The Neumann gap of a polyomino of 20 squares

· · · A · · · ·
· · B C D · · ·
· E F G H I J K
· · L · M · · ·
· · N · · · · ·
O P Q R · · · ·
· S T · · · · ·

With ∂ψ/∂n = 0 on the boundary of these 20 unit squares, the continuum −∇² has λ₁ = 0. Bound λ₂. How good are the upper bounds from its area and moments?

Bounds are rounded outwards (lower ones down, upper ones up). Widths and ratios come from the printed bounds.

Let m be the mean of ψ on a square. Over adjacent pairs, Σ(m − m′)² ≤ ∫|∇ψ|², and the variance within the squares is at most ∫|∇ψ|²/π². Adding the variances between and within them gives 1/λ₂ ≤ 1/a + 1/π², where a is the gap of the squares' graph Laplacian.

Dropping CG, DH and ST leaves a tree. Join every pair of squares by its path. By Cauchy–Schwarz, 20/a is at most the largest total length of the paths through one link.

link | smaller side | sizes | each side's summed distances to it | total length
FL | LNOPQRST | 8, 12 | 20, 28 | 8×12 + 12×20 + 8×28 = 560
LN | NOPQRST | 7, 13 | 13, 40 | 7×13 + 13×13 + 7×40 = 540
NQ | OPQRST | 6, 14 | 7, 53 | 6×14 + 14×7 + 6×53 = 500
FG | GHIJKM | 6, 14 | 12, 38 | 6×14 + 14×12 + 6×38 = 480
GH | HIJKM | 5, 15 | 7, 52 | 5×15 + 15×7 + 5×52 = 440
BF | ABCD | 4, 16 | 5, 47 | 4×16 + 16×5 + 4×47 = 332
HI | IJK | 3, 17 | 3, 68 | 3×17 + 17×3 + 3×68 = 306
PQ | OPS | 3, 17 | 2, 69 | 3×17 + 17×2 + 3×69 = 292
BC | ACD | 3, 17 | 2, 63 | 3×17 + 17×2 + 3×63 = 274
IJ | JK | 2, 18 | 1, 85 | 2×18 + 18×1 + 2×85 = 224
JK | K | 1, 19 | 0, 103 | 19 + 103 = 122
OP | O | 1, 19 | 0, 87 | 19 + 87 = 106
PS | S | 1, 19 | 0, 87 | 19 + 87 = 106
AC | A | 1, 19 | 0, 81 | 19 + 81 = 100
CD | D | 1, 19 | 0, 81 | 19 + 81 = 100
HM | M | 1, 19 | 0, 73 | 19 + 73 = 92
QR | R | 1, 19 | 0, 73 | 19 + 73 = 92
QT | T | 1, 19 | 0, 73 | 19 + 73 = 92
EF | E | 1, 19 | 0, 55 | 19 + 55 = 74

So a ≥ 1/28 and λ₂ ≥ 0.0355. The full Laplacian has the diagonal (1, 2, 4, 2, 1, 4, 3, 4, 2, 2, 1, 2, 1, 2, 1, 3, 4, 1, 2, 2). With 0.0581 taken off it, the pivots are 0.942, 1.94, 2.37, 1.52, 0.942, 2.22, 1.67, 2.16, 1.48, 1.27, 0.152, 0.983, −0.484, 1.64, 0.942, 1.88, 2.80, 0.585, 1.25, 0.00017. Only M's is negative, so a > 0.0581 and λ₂ ≥ 0.0577. From above, try a bilinear ψ with these corner values:

  ·   ·   · −11 −11   ·   ·   ·   ·
  ·   ·  −8 −10 −11 −12   ·   ·   ·
  ·  −4  −6  −8 −11 −14 −18 −20 −21
  ·  −5  −2  −4 −12 −14 −18 −20 −21
  ·   ·   7   8 −14 −13   ·   ·   ·
 23  22  18  17  20   ·   ·   ·   ·
 23  22  21  20  19   ·   ·   ·   ·
  ·  22  22  22   ·   ·   ·   ·   ·

Summed from A to T, ∫|∇ψ|² = (4 + 48 + 34 + 34 + 40 + 120 + 220 + 40 + 96 + 24 + 6 + 672 + 12 + 604 + 6 + 60 + 60 + 28 + 4 + 16)/6 = 1064/3, ∫ψ² = (4162 + 2328 + 3616 + 5200 + 664 + 960 + 2860 + 5872 + 9264 + 13008 + 15132 + 516 + 6324 + 5926 + 18228 + 15528 + 13026 + 13006 + 17032 + 16264)/36 = 42229/9 and ∫ψ = −5/4. Without its mean, ψ gives λ₂ ≤ 0.0756. On triangles of diameter h, Crouzeix–Raviart elements with Liu's correction, and conforming linear ones, give these lower and upper bounds:

h | edges | lower | upper | width/upper | time
1 | 138 | 0.0617 | 0.0764 | 19% | 10 ms
1/2 | 516 | 0.0657 | 0.0717 | 8.4% | 20 ms
1/4 | 1992 | 0.0674 | 0.0699 | 3.6% | 40 ms
1/8 | 7824 | 0.06817 | 0.06911 | 1.4% | 0.3 s (also bounding λ₃ to λ₆)

From the picture's lower left corner, the centroid is (67/20, 71/20), the variances of x and y are 3613/1200 and 3877/1200, and their covariance is 583/400. So x + y, less its mean, gives λ₂ ≤ 0.219, which is 3.2 times the table's 0.06911. The disc of equal area (Szegő–Weinberger) gives 1.8412²π/20 ≤ 0.533, or 7.7 times.